A strict-correlation bound on the ground state of six electrons hopping on 12 sites of a body-centred cubic lattice

A finite lattice model has six spin-polarized electrons, at most one per site. With coordinates in units of 1/√3, the sites are A (2,1,0), B (2,3,0), C (3,0,1), D (1,2,1), E (3,2,1), F (0,1,2), G (2,1,2), H (4,1,2), J (2,3,2), K (1,2,3), L (3,2,3), M (2,3,4). The Coulomb pair energy 100/r is rounded to w = 100, 87, 61, 52, 50, 43, 40, 39 at squared distances r² = 1, 4/3, 8/3, 11/3, 4, 16/3, 19/3, 20/3. A uniform field, adding 5 per unit of the first coordinate, gives the rounded site energies v = A 10, B 10, C 15, D 5, E 15, F 0, G 10, H 20, J 10, K 5, L 15, M 10. With n_i counting the particles on site i, the Hamiltonian is Ĥ = T + Σ v_i n_i + W, where W is the total repulsion and T hops with amplitude −t = −10 along the bonds AC, AD, AE, BD, BE, CG, CH, DF, DG, DJ, EG, EH, EJ, FK, GK, GL, HL, JK, JL, KM, LM. E₀ is its lowest eigenvalue.

Bounds are rounded outwards (lower ones down, upper ones up). Gaps come from the printed numbers.

The pair energies are
   B   C   D   E   F   G   H   J   K   L   M
A 87 100 100 100  61  87  61  61  52  52  39
B     52 100 100  50  61  50  87  52  52  43
C         61  87  52 100 100  52  50  61  40
D             87 100 100  52 100  87  61  52
E                 52 100 100 100  61  87  52
F                     87  43  61 100  52  50
G                         87  87 100 100  61
H                             61  52 100  50
J                                100 100  87
K                                     87 100
L                                        100

Upper bounds. Without hopping, a best configuration (list of occupied sites) is ABCFHM, with repulsion 878 and site energy 65, so E₀ ≤ 943. A trial vector from diagonalizing 924 states gives E₀ ≤ 909.05, with ⟨n⟩ = A 0.45, B 0.98, C 0.61, D 0.09, E 0.04, F 0.99, G 0.04, H 0.92, J 0.49, K 0.26, L 0.14, M 0.99. Gaps are relative to the 33.95 that hopping gains.

Lower bounds. For any potential u, Ĥ = (T + Σ (v_i + u_i) n_i) + (W − Σ u_i n_i). The first part describes free fermions, and is at least the sum of its lowest filled levels, which are rounded down here. The second is classical, and is at least its minimum over the 924 configurations.
1. Take u = 0. The filled levels sum to −28.39 − 9.12 − 6.56 + 2.40 + 10.00 + 10.00 = −21.67. The classical minimum is 878, at ABCFHM (tied with BCFHJM). So E₀ ≥ 856.33 (gap 155%).
2. Take u = −v, which leaves bare hopping. The filled levels sum to −38.15 − 17.97 − 15.83 − 8.45 + 0.00 + 0.00 = −80.40. The classical minimum is 878 + 65 = 943, at ABCFHM (tied with BCFHJM). So E₀ ≥ 862.60 (gap 137%).
3. Take the mean field of the trial occupations, Σ_{j≠i} w_ij ⟨n_j⟩, rounded and shifted: u = (98, 17, 68, 195, 209, 4, 211, 28, 133, 155, 168, 0). The filled levels sum to 2.75 + 8.81 + 25.88 + 43.93 + 81.29 + 109.77 = 272.43. The classical minimum is 1229 − 1006 = 223, at CDEGKL. So E₀ ≥ 495.43 (gap 1218%).
4. Maximize over u, which is Kohn–Sham theory with the strictly correlated functional, and round: u = (51, 19, 38, 83, 90, 19, 92, 33, 66, 65, 61, 0). The filled levels sum to 6.29 + 15.59 + 25.57 + 36.26 + 53.50 + 58.60 = 195.81. The classical minimum is 891 − 188 = 703, at ABCFLM (tied with 10 others). So E₀ ≥ 898.81 (gap 30%).

Before u is rounded, mixtures of the free ground states and of the classical minima share one density, A 0.51, B 0.97, C 0.64, D 0.13, E 0.07, F 0.97, G 0.06, H 0.78, J 0.42, K 0.25, L 0.22, M 0.98 (uncertified). The determinant of the filled levels is itself a trial state, with energy at most 915.2. The gap of 10.24 has two sources: the trial vector lies 3.60 above step 4's sum of levels and 6.64 above its classical minimum. Eight of the vector's likeliest configurations are
configuration | repulsion W | Σu | W − Σu above its minimum | probability
BCFHJM | 878 | 175 | 0 | 0.263
ABFHJM | 891 | 188 | 0 | 0.169
BCFHKM | 884 | 174 | 7 | 0.119
ABFHKM | 890 | 187 | 0 | 0.107
BCDFHM | 895 | 192 | 0 | 0.053
ABFHLM | 890 | 183 | 4 | 0.047
ABCFLM | 891 | 188 | 0 | 0.029
BCFHLM | 895 | 170 | 22 | 0.026

Changing the hopping, with u optimized anew and each gap relative to that hopping's gain:
t | E₀ ≥, with u = 0 | E₀ ≥, best u | E₀ ≤ | gap
2 | 912.1 | 937.94 | 939.82 | 59%
5 | 893.5 | 925.26 | 930.60 | 43%
10 | 856.3 | 898.81 | 909.05 | 30%
20 | 777.7 | 834.33 | 853.24 | 21%
50 | 537.7 | 613.56 | 646.39 | 11%
200 | −667.6 | −571.52 | −525.75 | 3.1%